Rotational levels of ²⁴Mg⁸⁰Se up to J = 80

For the ¹Σ⁺ state of ²⁴Mg⁸⁰Se, let ρ = r/(2.286 Å) > 0 be the scaled bond length and z = 1 − 1/ρ. At rotational quantum number J, in cm⁻¹,

H_J = 0.1749(−d²/dρ² + J(J + 1)/ρ²) + V, V = 247500z² − 268000z³ − 466000z⁴ − 119000z⁵ + 13000000z⁶.

The constant B = 0.1749 belongs to the reduced mass 18.448 u. V was fitted to CCSD(T)/def2-TZVPP energies from 2.03 to 2.63 Å (rms error 1 cm⁻¹ about its unrounded minimum) and made to keep a single well outside that range; the rounded numbers define H_J.

Bound the lowest eigenvalue E(J) for J ≤ 80, and the rotational constant B₀ = 0.1749⟨1/ρ²⟩ of the J = 0 state. All claims are about this model, not about experiment.

Bounds, including the coefficients of linear ones, the range of B₀'s percentage change and any figure marked "at least", are rounded outwards (lower ones down, upper ones up). Gaps and percentages come from the printed numbers.

By Sturm's theorem V ≥ 194840z² for all z < 1. The right side is Kratzer's potential, 194840/ρ² − 389680/ρ + 194840. Its 1/ρ² term joins the centrifugal one, leaving a Coulomb problem at any J. With g = 194840/0.1749 = 1114008.00 and n = ½ + √(g + (J + ½)²),

E(J) ≥ 194840·(1 − g/n²).

At J = 0, n = 1055.965895 and E ≥ 184.5; at J = 80, n = 1059.031178 and E ≥ 1309.7. The curve 194000z², also under V and with its own g = 1109205.26, gives a lower bound β on the next level when n is raised by 1.

Trial functions ρ^p exp(−bρ) have rational moments. For J = 0 take p = 1186.8 and b = 1185, so that (2373.6 − k)⟨zᵏ⁺¹⟩ = (3.6 − 2k)⟨zᵏ⟩ + k⟨zᵏ⁻¹⟩ and ⟨z⟩ = 0.00152, ⟨z²⟩ = 0.0004225013, ⟨z³⟩ = 1.208×10⁻⁶, ⟨z⁴⟩ = 5.335×10⁻⁷, ⟨z⁵⟩ = 1.05×10⁻⁹ and ⟨z⁶⟩ = 1.12×10⁻⁹. The kinetic energy is 0.1749·1185²/2372.6 = 103.5147 and ⟨V⟩ = 104.5691 − 0.3237 − 0.2486 − 0.0001 + 0.0146. The sum ε, rounded up below, is an upper bound, and with the variance σ² Temple's lower bound is ε − σ²/(β − ε).

J | Kratzer's bound | p | b | ε | σ² | β | Temple's bound
0 | 184.5 | 1186.8 | 1185 | 207.526 | 32.2 | 551.4 | 207.432
20 | 257.8 | 1186.2 | 1184 | 280.769 | 32.4 | 624.5 | 280.674
40 | 470.5 | 1183.2 | 1180 | 493.273 | 33.2 | 836.6 | 493.176
60 | 821.6 | 1184.9 | 1180 | 844.312 | 32.8 | 1186.7 | 844.215
80 | 1309.7 | 1180.25 | 1173 | 1332.679 | 33.6 | 1673.4 | 1332.580

At J = 80 the gap between the bounds, relative to the rotational energy 1125, is 2.0% with Kratzer's curve (200 ms) and 0.0088% with Temple's (70 ms, given β). Mixing in the powers ρ^(p−2) to ρ^(p+2) gives [1332.651306, 1332.651335], or 2.6×10⁻⁶% (4 ms, given β, p and b), and with ρ^(p−4) to ρ^(p+4) the gap is 8.9×10⁻⁸% (6 ms). Those nine functions give 207.499879 ≤ E(0) ≤ 207.499880, 280.742394 ≤ E(20) ≤ 280.742395, 493.246121 ≤ E(40) ≤ 493.246122, 844.283983 ≤ E(60) ≤ 844.283984 and 1332.651330 ≤ E(80) ≤ 1332.651331.

H_J is linear in λ = J(J + 1), so E is a minimum of linear functions and concave in λ. It lies above the chord from λ = 0 to 6480, and below the line given by the J = 0 trial function, whose ⟨1/ρ²⟩ is 2370²/(2373.6·2372.6). For all 81 values of J at once,

207.499 + 0.173634λ ≤ E(J) ≤ 207.526 + 0.174444λ.

At J = 40 (λ = 1640) this reads 492.25876 ≤ E ≤ 493.61416. The chord loses 0.99 there, against 23 for Kratzer's curve.

B₀ is the slope at λ = 0, so it lies between the slopes of the chords on either side. The operator is just as well defined for the unphysical λ = ±¼. Thirteen functions give E ≥ 207.4562699079 at λ = −¼, E ≤ 207.4998796821 at 0 and E ≥ 207.5434894406 at ¼, so 0.174439034 ≤ B₀ ≤ 0.174439097. Zero-point motion thus changes the rotational constant of ²⁴Mg⁸⁰Se by −0.2636% to −0.2635%. Dunham's first-order estimate, with ω = 2√(0.1749·247500) and a₁ = −268000/247500 − 2, is B + 3B²(1 + a₁)/ω = 0.17444065, too high by at least 1.5×10⁻⁶.

Concavity also makes the rigid rotor E(0) + B₀λ an upper bound. Its certified excess, beside the usual centrifugal estimate (0.1749²/247500)λ², is:

J | excess | estimate
20 | [0.021878, 0.021907] | 0.0218023
40 | [0.33377, 0.33388] | 0.33242
60 | [1.66275, 1.66300] | 1.65564
80 | [5.21348, 5.21390] | 5.1898

At J = 80 the estimate is too low by at least 0.023.

Gaps and ratios use the printed bounds unless stated. Intermediate decimals and uncertified values are each rounded from full precision.